A moment bootstrap for the Hubbard model on the simple hexagonal lattice at n = 1

Spin-½ electrons move on an infinite three-dimensional lattice. The bond vectors, in the lattice basis, are of two types:
  α: (1,0,0), (0,1,0), (1,1,0)
  β (between layers): (0,0,1)
Each site has eight bonds.

  H = −Σ_bonds t T_ij + Σ_sites U d_i,

with T_ij = Σ_σ (c†_iσ c_jσ + h.c.), n_i = n_i↑ + n_i↓ and d_i = n_i↑ n_i↓. Here t = 1 and U = 6. There is n = 1 electron per site, and e is the ground-state energy per site. Which families of operators raise the lower bound on e most?

Bounds on e are rounded outwards (lower ones down, upper ones up). Gaps and percentages come from the rounded bounds.

For any operators O_a, the matrix ⟨O_a† O_b⟩ is positive semidefinite. The expectation values (moments) of a ground state averaged over the symmetries of H obey this. So the least energy of all symmetric moments that do, and that have the given density, is a lower bound, which a sum of squares certifies. Sites are named by position, so 100 is the site at (1,0,0). The equation of motion
  [c↑(111), H] = −[c↑(001) + c↑(011) + c↑(101) + c↑(110) + c↑(112) + c↑(121) + c↑(211) + c↑(221)] + 6 n↓(111) c↑(111)
suggests which O to try.

Positive density matrices on single bonds, kept throughout, give e ≥ −6.6395. At that optimum the amplitudes g = ⟨c†_i↑ c_j↑⟩ around a site have Σg² = 8 × 0.4914² ≈ 1.932, above Pauli's limit ⟨n↑⟩(1 − ⟨n↑⟩) = 0.500 × 0.500 ≈ 0.250. Operators are taken from windows: those of radius 0 and 1, counted in bonds, around the sites 000 001 010 011 110 111 hold 6 and 30 sites. Taking as O every c_i and c†_i in the largest window gives −2.5010. That optimum has Σg² = 8 × 0.1613² ≈ 0.208. The site is empty, spin up, spin down or doubly occupied with probabilities 0.0134, 0.4866, 0.4866 and 0.0134, for which Cauchy–Schwarz allows 0.4866(√0.0134 + √0.0134)² ≈ 0.026, so no state has these moments. Adding b_iσ = (2n_i,−σ − 1)c_iσ gives −1.5302.

Upper bounds come from trial states. Uncorrelated sites, filled at random so as to minimize just the on-site terms, have energy 0. A Hartree–Fock state in a tripled cell (local spins up to 0.35, hardly any net spin) gives e ≤ −0.8436. Separate rods holding 5/8 of the bonds, in matrix-product states of bond dimension 50, give e ≤ −0.6357. A gap is the distance from a lower bound to −0.8436, relative to the energy 0.8436 gained over the uncorrelated sites.

Each round now tries every remaining family and keeps the best. One-site operators fill the window of radius 1, and the others that of radius 0, which has 9 bonds. Here a pair i, j is a bond; l is two bonds from i; ñ_i = n_i − 1; S is the spin. Adjoints and all spin components are included. The 4-site ρ is the density matrix of the sites 000 001 010 011. A ground state also has ⟨[H, O]⟩ = 0, which is tried for number-conserving O of low degree whose equation needs no new moments. Each entry is the rise of the rounded lower bound, in percent of the distance 0.6866 from −1.5302 to the upper bound, and 0 stands for anything under 0.05.
family | new moments at first | round 1 | round 2 | round 3 | round 4
{n_i, n_i², S_i, c†_i c_j} | 124 | 0 | 0 | 0 | 0
{c_i c_i, c_i c_j} | 42 | 0 | 0 | 0 | 0
ñ_i c_j | 72 | 0.2 | 0 | 0.1 | 0.1
S_i c_j | 80 | 2.5 | 2.9 | kept | kept
c†_i c_j c_j | 73 | 0.1 | 0.1 | 0.1 | 0.1
{c†_i b_j, b†_i b_j} | 94 | 0 | 0 | 0 | 0
S_i b_j | 80 | 3.0 | kept | kept | kept
c†_i c_l | 14 | 0 | 0 | 0 | 0
S_i c_l | 59 | 0 | 0.5 | 0.8 | kept
4-site ρ | 275 | 0 | 0 | 0.1 | 0.1
⟨[H, O]⟩ = 0 | 0 | no equations | no equations | no equations | no equations
Once S_i b_j is in, the gain from S_i c_l grows from 0% to 0.5%.

In the ladder each row adds to those above it. The last columns are some uncertified means at one optimum. Sums and limits use their unrounded values.
added | moments | largest matrix | seconds for this solve alone | lower bound | gap | d_i | T_ij on α | T_ij on β | S_i·S_j on α | S_i·S_j on β | Σg² | its Cauchy–Schwarz limit
bonds only | 18 | 4 | <0.1 | −6.6395 | 687% | 0.204 | 1.966 | 1.966 | −0.444 | −0.444 | 1.932 | 0.242
c_i | 33 | 30 | <0.1 | −2.5010 | 196% | 0.013 | 0.645 | 0.645 | −0.730 | −0.730 | 0.208 | 0.026
b_i | 63 | 60 | 0.1 | −1.5302 | 81% | 0.118 | 0.553 | 0.578 | −0.323 | −0.331 | 0.156 | 0.180
S_i b_j | 143 | 78 | 0.2 | −1.5094 | 79% | 0.123 | 0.554 | 0.586 | −0.231 | −0.193 | 0.158 | 0.186
S_i c_j | 237 | 96 | 0.6 | −1.4893 | 77% | 0.129 | 0.551 | 0.607 | −0.089 | −0.097 | 0.160 | 0.191
S_i c_l | 294 | 108 | 0.9 | −1.4841 | 76% | 0.130 | 0.556 | 0.600 | −0.086 | −0.090 | 0.161 | 0.193
ñ_i c_j | 394 | 126 | 1 | −1.4832 | 76% | 0.130 | 0.555 | 0.599 | −0.085 | −0.091 | 0.161 | 0.193
all the others at once | 987 | 145 | 6 | −1.4807 | 76% | 0.134 | 0.560 | 0.602 | −0.081 | −0.090 | 0.163 | 0.196
A spin with eight neighbours has Σ_j S_i·S_j ≥ −2.5. In the row 'b_i', a site holds a spin with probability 0.764, which allows −1.910, yet the sum is −2.597. The later rows respect this to 0.01.

From the bound −1.4832 after round 4, leaving out c_i costs 1.4396; b_i costs 0.6405; S_i b_j costs 0.0253; S_i c_j costs 0.0221; S_i c_l costs 0.0052; ñ_i c_j costs 0.0009.

The gap 0.6371 of the best bound splits among the terms of H by the difference of their uncertified means:
term | coefficient per site | mean in the bound | in the best trial state | part of the gap
d_i | 6 | 0.1336 | 0.1289 | −0.028
T_ij on α bonds | −3 | 0.5599 | 0.3980 | 0.486
T_ij on β bonds | −1 | 0.6022 | 0.4233 | 0.179

Result: −1.4807 ≤ e ≤ −0.8436, a gap of 76%.